# A lower bound for every wave function made of electron pairs in fixed orbitals: one C–C π bond and one C–N π bond of the molecule C=C(C)C(C)=N

The molecule C₅H₉N (SMILES C=C(C)C(C)=N, with its heavy atoms numbered from the left). Bond lengths in Å: C1–C2 1.33; C4–N 1.26. We keep 4 electrons in 4 localized RHF/6-31G orbitals, and freeze the other 42. Filled in the mean field: 1 = π(C4–N), 2 = π(C1–C2). Empty: 3 = π*(C1–C2), 4 = π*(C4–N).

H = Σ h_pq E_pq + ½ Σ (pq|rs) (E_pq E_rs − δ_qr E_ps), where E_pq = a†_p↑ a_q↑ + a†_p↓ a_q↓. It is defined by these rounded integrals, in millihartree, with h_pq = h_qp and (pq|rs) = (qp|rs) = (rs|pq). Any others are zero.
h11 = −1366, h22 = −1276, h33 = −957, h44 = −1023, h12 = −48, h13 = −1, h14 = −14, h23 = 61, h24 = −18, h34 = 52
(11|11) = 495, (11|22) = 219, (11|33) = 222, (11|44) = 496, (22|22) = 445, (22|33) = 461, (22|44) = 237, (33|33) = 502, (33|44) = 243, (44|44) = 537
(12|12) = 4, (13|13) = 6, (14|14) = 151, (23|23) = 137, (24|24) = 10, (34|34) = 6
(11|12) = 5, (11|13) = 29, (11|14) = −46, (11|23) = −28, (11|24) = 33, (11|34) = −2, (22|12) = −2, (22|13) = −22, (22|14) = 31, (22|23) = −4, (22|24) = −30, (22|34) = 9, (33|12) = −1, (33|13) = −24, (33|14) = 34, (33|23) = −14, (33|24) = −32, (33|34) = 12, (44|12) = 12, (44|13) = 27, (44|14) = 4, (44|23) = −39, (44|24) = 36, (44|34) = 5
(12|14) = 18, (12|23) = −15, (12|24) = 3, (12|34) = 3, (13|14) = −9, (13|23) = −5, (13|24) = 6, (14|23) = −13, (14|24) = 1, (14|34) = 18, (23|24) = −2, (23|34) = −21, (24|34) = −1

Proved bounds are rounded outwards, the gaps between them come from the printed numbers, and a number after “at most” is rounded up. Means, estimates and other approximate numbers below are rounded one at a time, so a list of them can miss its exact total in the last digit, and one that shows as zero may just be small.

Let E be the lowest energy of 4 electrons among states in which each of these orbitals is either empty or doubly occupied (seniority zero). They include perfect pairing, the antisymmetrized geminal power and pair coupled cluster in these orbitals, so a lower bound on E limits the expectation value of H in any of those wave functions.

## Pairs as hard-core bosons

Let b_p = a_p↓ a_p↑ and N_p = b_p†b_p, which is 0 or 1. The b of different orbitals commute, and b_p b_p† = 1 − N_p. On these states
H = Σ_p (2 h_pp + (pp|pp)) N_p + Σ_{p<q} (4 (pp|qq) − 2 K_pq) N_p N_q + Σ_{p<q} K_pq (b_p†b_q + b_q†b_p),
with K_pq = (pq|pq). Count departures from the mean-field state Φ by x_i = 1 − N_i for its filled orbitals and x_a = N_a for its empty ones. Then the first two sums are
D = −3476 + 1369 x1 + 1239 x2 + 1034 x3 + 1101 x4 + 868 x1x2 − 876 x1x3 − 1682 x1x4 − 1570 x2x3 − 928 x2x4 + 960 x3x4

## A trial state

Moving a pair from i to a raises D by some Δ. If that were the only excitation, it would have the amplitude −t, with t = K/(Δ/2 + √(Δ²/4 + K²)), and would lower the energy by K t. These are the main ones.

| i → a | K | Δ | t | K t |
| --- | --- | --- | --- | --- |
| 1 → 3 | 6 | 1527 | 0.004 | 0.0 |
| 1 → 4 | 151 | 788 | 0.185 | 27.9 |
| 2 → 3 | 137 | 703 | 0.188 | 25.8 |
| 2 → 4 | 10 | 1412 | 0.007 | 0.1 |

Tuning the amplitudes numerically for the lowest energy gives
ψ = exp(−0.18 b4†b1 − 0.19 b3†b2 − 0.01 b4†b2) Φ.
Summing exactly over its 5 configurations gives ⟨x⟩ ≈ (0.031, 0.035, 0.035, 0.031). D has the mean −3426.6 and the hops −103.0, both rounded up, so E ≤ −3529.6.

## A nearly linear bound on D

The squares will need a positive multiple of each x, so first get rid of most of D's products. They are large, but they are nearly those of the square of the total charge. With y_i = −x_i and y_a = x_a, the sum Σ y is zero, so we may subtract (Σ λ_p y_p)(Σ y). That takes λ_p + λ_q from the coefficient of each y_p y_q, and λ_p from that of x_p, as x² = x. If every y_p y_q had the same coefficient, taking each λ to be half of it would remove them all. In general we tune the λ numerically for the best final bound, together with the bounds on the products that remain. That tuning allows the square of any combination of the b, or of the b†, and not only the simpler squares in the next section. Tuning the λ, with general squares and nothing rounded, reaches a lower bound of about −3529.8 (computed, not proved). With
λ = (443, 425, 433, 527),
D = −3476 + 926 x1 + 814 x2 + 601 x3 + 574 x4 − 712 x1x4 − 712 x2x3 + 24 x2x4
Keep each positive product k_ia x_i x_a whose filled and empty orbitals are joined by a hop, and drop the other positive products. Bound each negative one by its own x, using x_p (1 − x_q) ≥ 0:
−712 x1x4 ≥ −415 x1 − 297 x4, −712 x2x3 ≥ −300 x2 − 412 x3
That leaves
D ≥ −3476 + 511 x1 + 514 x2 + 189 x3 + 277 x4 + 24 x2x4

## Squares that vanish to first order

To first order in its amplitudes, a state like ψ is annihilated by B_i = b_i† + Σ_a t_ia b_a† and by B_a = b_a + Σ_i t_ia b_i. Subtract Σ z_p B_p†B_p from H. Subtract the square of b_i†b_a + t_ia too, with the weight k_ia, which uses up a kept product and costs k_ia t_ia². That removes the hop between i and a exactly if t_ia = K_ia/(z_i + z_a + k_ia). The squares of the B also contain z_p x_p + r_p (1 − x_p), where r_p = Σ_q z_q t_pq², which we round up, and the r are what lowers the bound. A hop c between two filled or two empty orbitals becomes a square when |c| (x_p + x_q) is added, so that is taken from the x too. The z should be as large as all this allows. Subtracting μ Σ y trades the filled orbitals' coefficients against the empty ones'. The numerically tuned value μ = −163 leaves room for
z = (360, 361, 360, 447)
B1 = b1† + (6/720) b3† + (151/807) b4†
B2 = b2† + (137/721) b3† + (10/832) b4†
B3 = b3 + (6/720) b1 + (137/721) b2
B4 = b4 + (151/807) b1 + (10/832) b2

The squares' cross terms also change the hops between two filled or two empty orbitals, to c = K_pq − Σ_s z_s t_ps t_qs. The table below adds up their unrounded sizes for each orbital, and rounds up. The c are about
2.4 for 1–2, 4.6 for 3–4

| orbital | coefficient of x, with μ | z | r | sizes of its leftover hops | what is left |
| --- | --- | --- | --- | --- | --- |
| 1 | 348 | 360 | 15.68 | 2.5 | 1.18 |
| 2 | 351 | 361 | 13.07 | 2.5 | 0.57 |
| 3 | 352 | 360 | 13.06 | 4.7 | 0.36 |
| 4 | 440 | 447 | 12.66 | 4.7 | 0.96 |

No leftover is negative. The terms k t² add up to at most 0.01. Hence E ≥ −3476 − 15.68 − 13.07 − 13.06 − 12.66 − 0.01 = −3530.48.

The lower bound is at most 0.9 below the upper bound. Evaluating each nonnegative part in ψ shows where that slack lies.

| part | slack |
| --- | --- |
| the squares for the filled orbitals | 0.0 |
| the squares for the empty orbitals | 0.1 |
| the squares for the leftover hops | 0.5 |
| the squares of the b_i†b_a + t | 0.0 |
| the products that were dropped or bounded | 0.1 |
| the leftover terms in x, and rounding | 0.1 |
| rounding of the total and of the rows above | 0.1 |

We also tried paying for the hops 1–2 and 3–4 with squares of B_p + B_q, for an estimated gain of up to 0.79. But the bound rose by only about 0.29, so we stay with the simpler proof.

## Testing a natural-orbital functional

Piris's functional PNOF7 prescribes the means of x_p x_q and b_p†b_q directly, without a wave function. Pair the orbitals as 1–4 and 2–3, and let φ_p = √(⟨x_p⟩(1 − ⟨x_p⟩)). The two orbitals of a pair are excited together, with ⟨b_i†b_a⟩ = −φ_i. Orbitals of different pairs are excited independently, and yet have ⟨b_p†b_q⟩ = −φ_p φ_q. With ⟨x⟩ = 0.035 and 0.036 for the pairs, which is near its minimum, and 0 for any other orbital, its energy is about −3531.4. That is below the bound, so no paired state has these means, and some part of the proof must be negative for them.

| part | value for PNOF7 |
| --- | --- |
| the squares for the filled orbitals | −0.5 |
| the squares for the empty orbitals | −0.6 |
| the squares for the leftover hops | 0.0 |
| the squares of the b_i†b_a + t | 0.0 |
| the products that were dropped or bounded | 0.0 |
| the leftover terms in x, and rounding | 0.1 |
| rounding of the total and of the rows above | 0.1 |

## Is the true ground state paired?

Now allow any state, and let E′ be the lowest energy of all. Diagonalizing numerically gives E′ ≈ −3533.29. That is below the lower bound on E, which suggests that the answer is no, but isn't a proof.

H is small enough to diagonalize numerically, so we use the ground state and its energy to choose a short trial state, allowing up to six configurations and 20 determinants in all. For an upper bound, mix these configurations, where |02↑↓⟩ means a†_2↑ a†_2↓ a†_3↑ a†_4↓ acting on the vacuum, and so on:
φ1 = |2200⟩
φ2 = |0202⟩
φ3 = |2020⟩
φ4 = |0022⟩
φ5 = |02↑↓⟩ − |02↓↑⟩
φ6 = |↑↑↓↓⟩ − |↑↓↓↑⟩ − |↓↑↑↓⟩ + |↓↓↑↑⟩
The determinant |2200⟩ has the energy −2·1366 − 2·1276 + 495 + 445 + 4·219 − 2·4 = −3476. By the Slater–Condon rules, the lower triangle of ⟨φi|H + 3476|φj⟩ is
φ1: 0
φ2: 151, 788
φ3: 137, 0, 703
φ4: 0, 137, 151, 1515
φ5: −18, 154, 0, 4, 1774
φ6: −50, −20, −20, −50, −92, 2396
Take ψ′ = 50 φ1 − 9 φ2 − 9 φ3 + 2 φ4 + φ5 + φ6. Then ⟨ψ′|H + 3476|ψ′⟩ = −147787 and ⟨ψ′|ψ′⟩ = 2672, so E′ ≤ −3476 − 147787/2672 ≤ −3531.3.

That is below the bound on E, so every paired wave function in these orbitals misses the true energy by at least 0.8.

## Result

So, rounding outwards, −3530.5 ≤ E ≤ −3529.6 is proved for this Hamiltonian. The window is 0.9 millihartree wide, against the 53.6 by which the upper bound lies below the mean-field determinant. Diagonalizing in floating point gives E ≈ −3529.7, which isn't part of the proof.

# The same method for 6 electrons in 5 orbitals of the molecule N#CC#CN

The molecule C₃H₂N₂ (SMILES N#CC#CN, with its heavy atoms numbered from the left). Bond lengths in Å: C3–C4 1.21; C4–N5 1.32. We keep 6 electrons in 5 localized RHF/6-31G orbitals, and freeze the other 28. Filled in the mean field: 1 = σ(C4–N5), 2 = sp(N5), 3 = π(C3–C4). Empty: 4 = π*(C3–C4), 5 = σ*(C4–N5). Only h_pp and the Coulomb and exchange integrals are kept, as no others matter below.

H = Σ h_pq E_pq + ½ Σ (pq|rs) (E_pq E_rs − δ_qr E_ps), where E_pq = a†_p↑ a_q↑ + a†_p↓ a_q↓. It is defined by these rounded integrals, in units of 5 millihartree, with h_pq = h_qp and (pq|rs) = (qp|rs) = (rs|pq). Any others are zero.
h11 = −710, h22 = −538, h33 = −420, h44 = −396, h55 = −464
(11|11) = 157, (11|22) = 109, (11|33) = 68, (11|44) = 90, (11|55) = 146, (22|22) = 129, (22|33) = 50, (22|44) = 67, (22|55) = 109, (33|33) = 95, (33|44) = 92, (33|55) = 70, (44|44) = 101, (44|55) = 93, (55|55) = 146
(12|12) = 10, (13|13) = 2, (14|14) = 5, (15|15) = 34, (23|23) = 2, (24|24) = 10, (25|25) = 6, (34|34) = 25, (35|35) = 3, (45|45) = 7

Let E be the lowest energy of 6 electrons among states in which each of these orbitals is either empty or doubly occupied (seniority zero).

## Pairs as hard-core bosons

On these states
H = Σ_p (2 h_pp + (pp|pp)) N_p + Σ_{p<q} (4 (pp|qq) − 2 K_pq) N_p N_q + Σ_{p<q} K_pq (b_p†b_q + b_q†b_p),
with K_pq = (pq|pq). Count departures from the mean-field state Φ by x_i = 1 − N_i for its filled orbitals and x_a = N_a for its empty ones. Then the first two sums are
D = −2075 + 579 x1 + 335 x2 + 281 x3 + 225 x4 + 432 x5 + 416 x1x2 + 268 x1x3 − 350 x1x4 − 516 x1x5 + 196 x2x3 − 248 x2x4 − 424 x2x5 − 318 x3x4 − 274 x3x5 + 358 x4x5

## A trial state

| i → a | K | Δ | t | K t |
| --- | --- | --- | --- | --- |
| 1 → 4 | 5 | 454 | 0.011 | 0.06 |
| 1 → 5 | 34 | 495 | 0.06837 | 2.32 |
| 2 → 4 | 10 | 312 | 0.032 | 0.32 |
| 2 → 5 | 6 | 343 | 0.017 | 0.10 |
| 3 → 4 | 25 | 188 | 0.1307 | 3.27 |
| 3 → 5 | 3 | 439 | 0.007 | 0.02 |

Tuning the amplitudes numerically for the lowest energy gives
ψ = exp(−0.01 b4†b1 − 0.07 b5†b1 − 0.03 b4†b2 − 0.01 b5†b2 − 0.13 b4†b3) Φ.
Summing exactly over its 9 configurations gives ⟨x⟩ ≈ (0.005, 0.001, 0.017, 0.018, 0.005). D has the mean −2069.11 and the hops −11.87, both rounded up, so E ≤ −2080.98.

## A nearly linear bound on D

With y_i = −x_i and y_a = x_a, the sum Σ y is zero, so we may subtract (Σ λ_p y_p)(Σ y). Tuning the λ, with general squares and nothing rounded, reaches a lower bound of about −2081.02 (computed, not proved). With
λ = (254, 162, 14, 96, 262),
D = −2075 + 325 x1 + 173 x2 + 267 x3 + 129 x4 + 170 x5 + 20 x2x3 + 10 x2x4 − 208 x3x4 + 2 x3x5
Keep each positive product k_ia x_i x_a whose filled and empty orbitals are joined by a hop, and drop the other positive products. Bound each negative one by its own x, using x_p (1 − x_q) ≥ 0:
−208 x3x4 ≥ −208 x3
That leaves
D ≥ −2075 + 325 x1 + 173 x2 + 59 x3 + 129 x4 + 170 x5 + 10 x2x4 + 2 x3x5

## Squares that vanish to first order

Subtract Σ z_p B_p†B_p from H. Subtract the square of b_i†b_a + t_ia too, with the weight k_ia, which uses up a kept product and costs k_ia t_ia². That removes the hop between i and a exactly if t_ia = K_ia/(z_i + z_a + k_ia). The numerically tuned value μ = 34 leaves room for
z = (348.1, 195.7, 91.4, 90.5, 131.3)
B1 = b1† + (5/438.6) b4† + (34/479.4) b5†
B2 = b2† + (10/296.2) b4† + (6/327) b5†
B3 = b3† + (25/181.9) b4† + (3/224.7) b5†
B4 = b4 + (5/438.6) b1 + (10/296.2) b2 + (25/181.9) b3
B5 = b5 + (34/479.4) b1 + (6/327) b2 + (3/224.7) b3

The squares' cross terms also change the hops between two filled or two empty orbitals, to c = K_pq − Σ_s z_s t_ps t_qs. The table below adds up their unrounded sizes for each orbital, and rounds up. The c are about
9.79 for 1–2, 1.73 for 1–3, 1.55 for 2–3, 6.43 for 4–5

| orbital | coefficient of x, with μ | z | r | sizes of its leftover hops | what is left |
| --- | --- | --- | --- | --- | --- |
| 1 | 359 | 348.1 | 0.673 | 11.53 | 0.043 |
| 2 | 207 | 195.7 | 0.148 | 11.35 | 0.098 |
| 3 | 93 | 91.4 | 1.733 | 3.29 | 0.043 |
| 4 | 95 | 90.5 | 1.995 | 6.43 | 0.065 |
| 5 | 136 | 131.3 | 1.834 | 6.43 | 0.104 |

No leftover is negative. The terms k t² add up to at most 0.012. Hence E ≥ −2075 − 0.673 − 0.148 − 1.733 − 1.995 − 1.834 − 0.012 = −2081.395.

The lower bound is at most 0.42 below the upper bound.

| part | slack |
| --- | --- |
| the squares for the filled orbitals | 0.04 |
| the squares for the empty orbitals | 0.05 |
| the squares for the leftover hops | 0.32 |
| the squares of the b_i†b_a + t | 0.00 |
| the products that were dropped or bounded | 0.00 |
| the leftover terms in x, and rounding | 0.01 |

## Putting the other hops to work

A hop K between two filled or two empty orbitals was paid for by the plain square of b_p + b_q or its adjoint, which doesn't vanish on ψ. Use the square of B_p + B_q instead. It pays for part of the main hops as well, and should win back up to about K Σ_s (t_ps + t_qs)².

| hop | K | estimated gain |
| --- | --- | --- |
| 1–2 | 10 | 0.10 |
| 1–3 | 2 | 0.06 |
| 2–3 | 2 | 0.06 |
| 4–5 | 7 | 0.23 |

Do this for 1–2, 1–3, 2–3 and 4–5. So subtract Σ Z_pq B_p†B_q, where the matrix Z has z on its diagonal and these K off it, and is positive definite. The amplitudes must now solve Σ_j Z_ij t_ja + Σ_b t_ib Z_ba + k_ia t_ia = K_ia, and r_p = Σ t_pq Z_qs t_sp. With μ = 35, take
z = (360.1, 207.5, 94.9, 95.3, 136.2)
B1 = b1† + 0.0087 b4† + 0.0681 b5†
B2 = b2† + 0.0305 b4† + 0.0148 b5†
B3 = b3† + 0.1307 b4† + 0.0082 b5†
B4 = b4 + 0.0087 b1 + 0.0305 b2 + 0.1307 b3
B5 = b5 + 0.0681 b1 + 0.0148 b2 + 0.0082 b3

The squares' cross terms also change the hops between two filled or two empty orbitals, to c = K_pq − Z_pq − Σ t_ps Z_su t_uq. The table below adds up their unrounded sizes for each orbital, and rounds up. The c are about
−0.18 for 1–2, −0.25 for 1–3, −0.41 for 2–3, −0.45 for 4–5

| orbital | coefficient of x, with μ | z | r | sizes of its leftover hops | what is left |
| --- | --- | --- | --- | --- | --- |
| 1 | 360 | 360.1 | 0.648 | 0.43 | 0.118 |
| 2 | 208 | 207.5 | 0.125 | 0.59 | 0.035 |
| 3 | 94 | 94.9 | 1.653 | 0.66 | 0.093 |
| 4 | 94 | 95.3 | 1.868 | 0.46 | 0.108 |
| 5 | 135 | 136.2 | 1.745 | 0.46 | 0.085 |

No leftover is negative. Rounding the amplitudes leaves hops between filled and empty orbitals whose sizes add up to at most 0.052. The terms k t² add up to at most 0.01. Hence E ≥ −2075 − 0.648 − 0.125 − 1.653 − 1.868 − 1.745 − 0.052 − 0.01 = −2081.101.

The lower bound is at most 0.13 below the upper bound.

| part | slack |
| --- | --- |
| the squares for the filled orbitals | 0.01 |
| the squares for the empty orbitals | 0.02 |
| the squares for the leftover hops | 0.02 |
| the squares of the b_i†b_a + t | 0.00 |
| the products that were dropped or bounded | 0.00 |
| the leftover terms in x, and rounding | 0.06 |
| rounding of the total and of the rows above | 0.02 |

## Testing a natural-orbital functional

Piris's functional PNOF7 prescribes the means of x_p x_q and b_p†b_q directly, without a wave function. Pair the orbitals as 1–5 and 3–4, and let φ_p = √(⟨x_p⟩(1 − ⟨x_p⟩)). With ⟨x⟩ = 0.005 and 0.018 for the pairs, which is near its minimum, and 0 for any other orbital, its energy is about −2080.90. That is above the proved bound, so this test doesn't rule these means out.

## Result

So, rounding outwards, −2081.11 ≤ E ≤ −2080.98 is proved for this Hamiltonian. The window is 0.13 wide (about 0.65 millihartree), against the 5.98 by which the upper bound lies below the mean-field determinant. Diagonalizing in floating point gives E ≈ −2081.01, which isn't part of the proof.

# The same method for 4 electrons in 8 orbitals of the molecule BC=C(C)N

The molecule C₃H₈BN (SMILES BC=C(C)N, with its heavy atoms numbered from the left). Bond lengths in Å: C2–C3 1.36. We keep 4 electrons in 8 localized RHF/6-31G orbitals, and freeze the other 34. Filled in the mean field: 1 = p(N), 2 = π(C2–C3). Empty: 3 = p(B), 4 = π*(C2–C3), 5 = outer p(N), 6 = outer π(C2–C3), 7 = outer σ(B–C2–C3), 8 = outer σ(C2–C3–N). Outer orbitals lie beyond the valence shells. Only h_pp and the Coulomb and exchange integrals are kept, as no others matter below.

H = Σ h_pq E_pq + ½ Σ (pq|rs) (E_pq E_rs − δ_qr E_ps), where E_pq = a†_p↑ a_q↑ + a†_p↓ a_q↓. It is defined by these rounded integrals, in units of 10 millihartree, with h_pq = h_qp and (pq|rs) = (qp|rs) = (rs|pq). Any others are zero.
h11 = −156, h22 = −128, h33 = −69, h44 = −105, h55 = −47, h66 = −34, h77 = −32, h88 = −20
(11|11) = 62, (11|22) = 25, (11|33) = 18, (11|44) = 34, (11|55) = 55, (11|66) = 22, (11|77) = 26, (11|88) = 31, (22|22) = 43, (22|33) = 30, (22|44) = 42, (22|55) = 23, (22|66) = 40, (22|77) = 37, (22|88) = 31, (33|33) = 45, (33|44) = 25, (33|55) = 17, (33|66) = 28, (33|77) = 26, (33|88) = 21, (44|44) = 50, (44|55) = 31, (44|66) = 38, (44|77) = 36, (44|88) = 36, (55|55) = 52, (55|66) = 21, (55|77) = 24, (55|88) = 29, (66|66) = 40, (66|77) = 35, (66|88) = 29, (77|77) = 35, (77|88) = 30, (88|88) = 32
(12|12) = 1, (14|14) = 5, (15|15) = 12, (18|18) = 2, (23|23) = 4, (24|24) = 11, (26|26) = 6, (27|27) = 4, (28|28) = 2, (34|34) = 2, (36|36) = 2, (45|45) = 3, (46|46) = 6, (47|47) = 1, (48|48) = 4, (57|57) = 1, (58|58) = 3, (67|67) = 6, (68|68) = 4, (78|78) = 3

Let E be the lowest energy of 4 electrons among states in which each of these orbitals is either empty or doubly occupied (seniority zero).

## Pairs as hard-core bosons

On these states
H = Σ_p (2 h_pp + (pp|pp)) N_p + Σ_{p<q} (4 (pp|qq) − 2 K_pq) N_p N_q + Σ_{p<q} K_pq (b_p†b_q + b_q†b_p),
with K_pq = (pq|pq). Count departures from the mean-field state Φ by x_i = 1 − N_i for its filled orbitals and x_a = N_a for its empty ones. Then the first two sums are
D = −365 + 152 x1 + 115 x2 + 91 x3 + 112 x4 + 246 x5 + 208 x6 + 215 x7 + 232 x8 + 98 x1x2 − 72 x1x3 − 126 x1x4 − 196 x1x5 − 88 x1x6 − 104 x1x7 − 120 x1x8 − 112 x2x3 − 146 x2x4 − 92 x2x5 − 148 x2x6 − 140 x2x7 − 120 x2x8 + 96 x3x4 + 68 x3x5 + 108 x3x6 + 104 x3x7 + 84 x3x8 + 118 x4x5 + 140 x4x6 + 142 x4x7 + 136 x4x8 + 84 x5x6 + 94 x5x7 + 110 x5x8 + 128 x6x7 + 108 x6x8 + 114 x7x8

## A trial state

| i → a | K | Δ | t | K t |
| --- | --- | --- | --- | --- |
| 1 → 4 | 5 | 138 | 0.036 | 0.18 |
| 1 → 5 | 12 | 202 | 0.059 | 0.71 |
| 1 → 8 | 2 | 264 | 0.008 | 0.02 |
| 2 → 3 | 4 | 94 | 0.042 | 0.17 |
| 2 → 4 | 11 | 81 | 0.1334 | 1.47 |
| 2 → 6 | 6 | 175 | 0.0342 | 0.21 |
| 2 → 7 | 4 | 190 | 0.021 | 0.08 |
| 2 → 8 | 2 | 227 | 0.009 | 0.02 |

Tuning the amplitudes numerically for the lowest energy gives
ψ = exp(−0.03 b4†b1 − 0.06 b5†b1 − 0.01 b8†b1 − 0.04 b3†b2 − 0.13 b4†b2 − 0.03 b6†b2 − 0.02 b7†b2 − 0.01 b8†b2) Φ.
Summing exactly over its 21 configurations gives ⟨x⟩ ≈ (0.005, 0.019, 0.002, 0.017, 0.004, 0.001, 0.000, 0.000). D has the mean −362.38 and the hops −5.31, both rounded up, so E ≤ −367.69.

## A nearly linear bound on D

With y_i = −x_i and y_a = x_a, the sum Σ y is zero, so we may subtract (Σ λ_p y_p)(Σ y). Tuning the λ, with general squares and nothing rounded, reaches a lower bound of about −367.76 (computed, not proved). With
λ = (50, 50, 22, 76, 42, 42, 53, 61),
D = −365 + 102 x1 + 65 x2 + 69 x3 + 36 x4 + 204 x5 + 166 x6 + 162 x7 + 171 x8 − 2 x1x2 − 104 x1x5 + 4 x1x6 − x1x7 − 9 x1x8 − 40 x2x3 − 20 x2x4 − 56 x2x6 − 37 x2x7 − 9 x2x8 − 2 x3x4 + 4 x3x5 + 44 x3x6 + 29 x3x7 + x3x8 + 22 x4x6 + 13 x4x7 − x4x8 − x5x7 + 7 x5x8 + 33 x6x7 + 5 x6x8
Drop the positive products. Bound each negative one by its own x, using x_p (1 − x_q) ≥ 0:
−2 x1x2 ≥ −2 x1, −104 x1x5 ≥ −104 x5, −x1x7 ≥ −x7, −9 x1x8 ≥ −9 x8, −40 x2x3 ≥ −40 x3, −20 x2x4 ≥ −20 x4, −56 x2x6 ≥ −56 x6, −37 x2x7 ≥ −37 x7, −9 x2x8 ≥ −9 x8, −2 x3x4 ≥ −2 x3, −x4x8 ≥ −x8, −x5x7 ≥ −x7
That leaves
D ≥ −365 + 100 x1 + 65 x2 + 27 x3 + 16 x4 + 100 x5 + 110 x6 + 123 x7 + 152 x8

## Squares that vanish to first order

Subtract Σ z_p B_p†B_p from H. That removes the hop between i and a exactly if t_ia = K_ia/(z_i + z_a). The numerically tuned value μ = −32 leaves room for
z = (67.8, 33.5, 55.2, 33.8, 125.4, 124.3, 144.1, 170)
B1 = b1† + (5/101.6) b4† + (12/193.2) b5† + (2/237.8) b8†
B2 = b2† + (4/88.7) b3† + (11/67.3) b4† + (6/157.8) b6† + (4/177.6) b7† + (2/203.5) b8†
B3 = b3 + (4/88.7) b2
B4 = b4 + (5/101.6) b1 + (11/67.3) b2
B5 = b5 + (12/193.2) b1
B6 = b6 + (6/157.8) b2
B7 = b7 + (4/177.6) b2
B8 = b8 + (2/237.8) b1 + (2/203.5) b2

The squares' cross terms also change the hops between two filled or two empty orbitals, to c = K_pq − Σ_s z_s t_ps t_qs. The table below adds up their unrounded sizes for each orbital, and rounds up. The c are about
0.71 for 1–2, 1.75 for 3–4, 0.00 for 3–5, 1.94 for 3–6, −0.03 for 3–7, −0.01 for 3–8, 2.79 for 4–5, 5.79 for 4–6, 0.88 for 4–7, 3.92 for 4–8, 0.00 for 5–6, 1.00 for 5–7, 2.96 for 5–8, 5.97 for 6–7, 3.99 for 6–8, 2.99 for 7–8

| orbital | coefficient of x, with μ | z | r | sizes of its leftover hops | what is left |
| --- | --- | --- | --- | --- | --- |
| 1 | 68 | 67.8 | 0.578 | 0.72 | 0.058 |
| 2 | 33 | 33.5 | 1.285 | 0.72 | 0.065 |
| 3 | 59 | 55.2 | 0.069 | 3.75 | 0.119 |
| 4 | 48 | 33.8 | 1.06 | 15.14 | 0.12 |
| 5 | 132 | 125.4 | 0.262 | 6.76 | 0.102 |
| 6 | 142 | 124.3 | 0.049 | 17.7 | 0.049 |
| 7 | 155 | 144.1 | 0.017 | 10.88 | 0.037 |
| 8 | 184 | 170 | 0.009 | 13.88 | 0.129 |

No leftover is negative. Hence E ≥ −365 − 0.578 − 1.285 − 0.069 − 1.06 − 0.262 − 0.049 − 0.017 − 0.009 = −368.329.

The lower bound is at most 0.64 below the upper bound.

| part | slack |
| --- | --- |
| the squares for the filled orbitals | 0.08 |
| the squares for the empty orbitals | 0.06 |
| the squares for the leftover hops | 0.45 |
| the products that were dropped or bounded | 0.03 |
| the leftover terms in x, and rounding | 0.01 |
| rounding of the total and of the rows above | 0.01 |

## Putting the other hops to work

A hop K between two filled or two empty orbitals was paid for by the plain square of b_p + b_q or its adjoint, which doesn't vanish on ψ. Use the square of B_p + B_q instead.

| hop | K | estimated gain |
| --- | --- | --- |
| 1–2 | 1 | 0.05 |
| 3–4 | 2 | 0.09 |
| 3–6 | 2 | 0.01 |
| 4–5 | 3 | 0.12 |
| 4–6 | 6 | 0.26 |
| 4–7 | 1 | 0.04 |
| 4–8 | 4 | 0.13 |
| 5–7 | 1 | 0.00 |
| 5–8 | 3 | 0.02 |
| 6–7 | 6 | 0.02 |
| 6–8 | 4 | 0.01 |
| 7–8 | 3 | 0.00 |

Do this for 1–2, 3–4, 3–6, 4–5, 4–6, 4–7, 4–8, 5–8 and 6–7, and skip any hop whose estimate is under 5% of the largest. So subtract Σ Z_pq B_p†B_q, where the matrix Z has z on its diagonal and these K off it, and is positive definite. The amplitudes must now solve Σ_j Z_ij t_ja + Σ_b t_ib Z_ba = K_ia, and r_p = Σ t_pq Z_qs t_sp. With μ = −25, take
z = (75.2, 40.7, 51.7, 41, 124, 130.7, 143.8, 169.8)
B1 = b1† − 0.0009 b3† + 0.0402 b4† + 0.0595 b5† − 0.0013 b6† − 0.0002 b7† + 0.0067 b8†
B2 = b2† + 0.0398 b3† + 0.1305 b4† − 0.0029 b5† + 0.0293 b6† + 0.02 b7† + 0.007 b8†
B3 = b3 − 0.0009 b1 + 0.0398 b2
B4 = b4 + 0.0402 b1 + 0.1305 b2
B5 = b5 + 0.0595 b1 − 0.0029 b2
B6 = b6 − 0.0013 b1 + 0.0293 b2
B7 = b7 − 0.0002 b1 + 0.02 b2
B8 = b8 + 0.0067 b1 + 0.007 b2

The squares' cross terms also change the hops between two filled or two empty orbitals, to c = K_pq − Z_pq − Σ t_ps Z_su t_uq. The table below adds up their unrounded sizes for each orbital, and rounds up. The c are about
−0.23 for 1–2, −0.21 for 3–4, 0.01 for 3–5, −0.05 for 3–6, −0.03 for 3–7, −0.01 for 3–8, −0.17 for 4–5, −0.15 for 4–6, −0.11 for 4–7, −0.06 for 4–8, 0.01 for 5–6, 1.00 for 5–7, −0.03 for 5–8, −0.02 for 6–7, 3.99 for 6–8, 2.99 for 7–8

| orbital | coefficient of x, with μ | z | r | sizes of its leftover hops | what is left |
| --- | --- | --- | --- | --- | --- |
| 1 | 75 | 75.2 | 0.532 | 0.24 | 0.092 |
| 2 | 40 | 40.7 | 1.048 | 0.24 | 0.108 |
| 3 | 52 | 51.7 | 0.065 | 0.31 | 0.055 |
| 4 | 41 | 41 | 0.826 | 0.7 | 0.126 |
| 5 | 125 | 124 | 0.267 | 1.22 | 0.047 |
| 6 | 135 | 130.7 | 0.035 | 4.23 | 0.105 |
| 7 | 148 | 143.8 | 0.017 | 4.16 | 0.057 |
| 8 | 177 | 169.8 | 0.006 | 7.09 | 0.116 |

No leftover is negative. Rounding the amplitudes leaves hops between filled and empty orbitals whose sizes add up to at most 0.064. Hence E ≥ −365 − 0.532 − 1.048 − 0.065 − 0.826 − 0.267 − 0.035 − 0.017 − 0.006 − 0.064 = −367.86.

The lower bound is at most 0.17 below the upper bound.

| part | slack |
| --- | --- |
| the squares for the filled orbitals | 0.02 |
| the squares for the empty orbitals | 0.01 |
| the squares for the leftover hops | 0.03 |
| the products that were dropped or bounded | 0.03 |
| the leftover terms in x, and rounding | 0.07 |
| rounding of the total and of the rows above | 0.01 |

## Testing a natural-orbital functional

Piris's functional PNOF7 prescribes the means of x_p x_q and b_p†b_q directly, without a wave function. Pair the orbitals as 1–5 and 2–4, and let φ_p = √(⟨x_p⟩(1 − ⟨x_p⟩)). With ⟨x⟩ = 0.004 and 0.019 for the pairs, which is near its minimum, and 0 for any other orbital, its energy is about −367.33. That is above the proved bound, so this test doesn't rule these means out.

## Result

So −367.86 ≤ E ≤ −367.69 is proved for this Hamiltonian. The window is 0.17 wide (about 1.7 millihartree), against the 2.69 by which the upper bound lies below the mean-field determinant. Diagonalizing in floating point gives E ≈ −367.71, which isn't part of the proof.